Bound states of a waveguide junction with four leads

· · · A · · · ·
← B · C D · E ·
· F G H I J K →
· L M N O P · ·
· ↓ · ↓ · · · ·

The lettered columns are 2, 1, 1, 3, 1 and 2 wide, and the rows, from the top, 2, 3, 3 and 3 high. Each arrow continues its row or column to infinity. With hard walls, bound the eigenvalues λₙ of −∇² below the continuum.

Bounds are rounded outwards (lower ones down, upper ones up). Gaps and binding energies come from the printed numbers.

The leads are 1, 2 and 3 wide, so the continuum's edge is π²/9 = 1.096623. Cutting off the leads and separating these pieces, with Neumann conditions on all sides that aren't entirely wall, can only lower any level that lies below the edge:

piece | size | hard on | levels/π²
AC | 1×5 | left, top | too high: (1/2)² + (1/10)² = 13/50
B | 2×3 | right, top | (1/4)² + (1/6)² = 13/144; too high: (1/4)² + (1/2)² = 5/16
DIO | 3×9 | bottom, top | 0 + (1/9)² = 1/81; 0 + (2/9)² = 4/81; too high: 0 + (1/3)² = 1/9
E | 2×3 | left, right, top | too high: (1/2)² + (1/6)² = 5/18
FGHLMN | 4×6 | left | (1/8)² + 0 = 1/64; (1/8)² + (1/6)² = 25/576; too high: (1/8)² + (1/3)² = 73/576
JK | 3×3 | no side | 0 + 0 = 0; too high: 0 + (1/3)² = 1/9
P | 1×3 | right, bottom | too high: (1/2)² + (1/6)² = 5/18

With six values below 1/9, at most six levels lie there. Hard walls around FGHIJLMNOP (8×6, with 25/576 and 13/144) prove at least two.

Cut each lead off. A hard wall at the cut raises the levels. A Robin wall with the coefficient κ = √(t − ε), where t is that lead's threshold, can only lower any level that lies below the energy ε. With ε at the edge, finite elements (Lehmann–Goerisch from below, Ritz from above) bracket the count:

lead kept, in widths | Robin levels ≥ | hard levels ≤ | count | time
0 | 0.3502, 0.7325, 0.9159, 1.026, 1.296 | 0.3560, 0.7631, 0.9288, 1.304 | 3 to 4 | 0.4 s
1/2 | 0.3516, 0.7434, 0.9213, 1.059, 1.217 | 0.3520, 0.7470, 0.9240, 1.178 | 3 to 4 | 0.4 s
3/2 | 0.3517, 0.7447, 0.9225, 1.071, 1.139 | 0.3518, 0.7450, 0.9229, 1.104 | 3 to 4 | 0.5 s

Putting ε at each level gives the lower bounds below, and trial tails that decay at the rate κ give the upper ones. Binding is the edge minus the upper bound.

n | widest lead's κ | lower | upper | binding/edge | gap/binding
1 | 0.8629 | 0.351740 | 0.351743 | 67.9% | 0.00040%
2 | 0.593 | 0.744863 | 0.744875 | 32.1% | 0.0034%
3 | 0.4169 | 0.922689 | 0.922706 | 15.9% | 0.0098%
4 | 0.1252 | 1.08087 | 1.08094 | 1.43% | 0.45%

So exactly four levels lie below the edge, and the hard walls miss one. The maps give the trial probabilities in percent (uncertified), with the sign of ψ, or ± where both signs matter.

n = 1, with under 1% in the leads:
 ·  · <1  ·  ·  ·
<1  · <1  3  · <1
 3  7 12 35  2  1
 3  6  8 19  1  ·

n = 2, with 1% in the leads:
  ·   ·  <1   ·   ·   ·
 <1   ·  +1  +8   ·  <1
 −8  −7  ±3 +26  +7  +4
−11 −12  −7  ±4  +1   ·

n = 3, with 1% in the leads:
  ·   ·  <1   ·   ·   ·
 <1   ·  −3 −21   ·  <1
 −4  −5  −7 ±18  +2  +2
 <1  ±1  +3 +31  +2   ·

n = 4, with 54% in the leads:
  ·   ·  <1   ·   ·   ·
 <1   ·  <1  −1   ·  +1
 +2  +1  <1  ±2  +5 +26
 +2  +1  <1  −5  <1   ·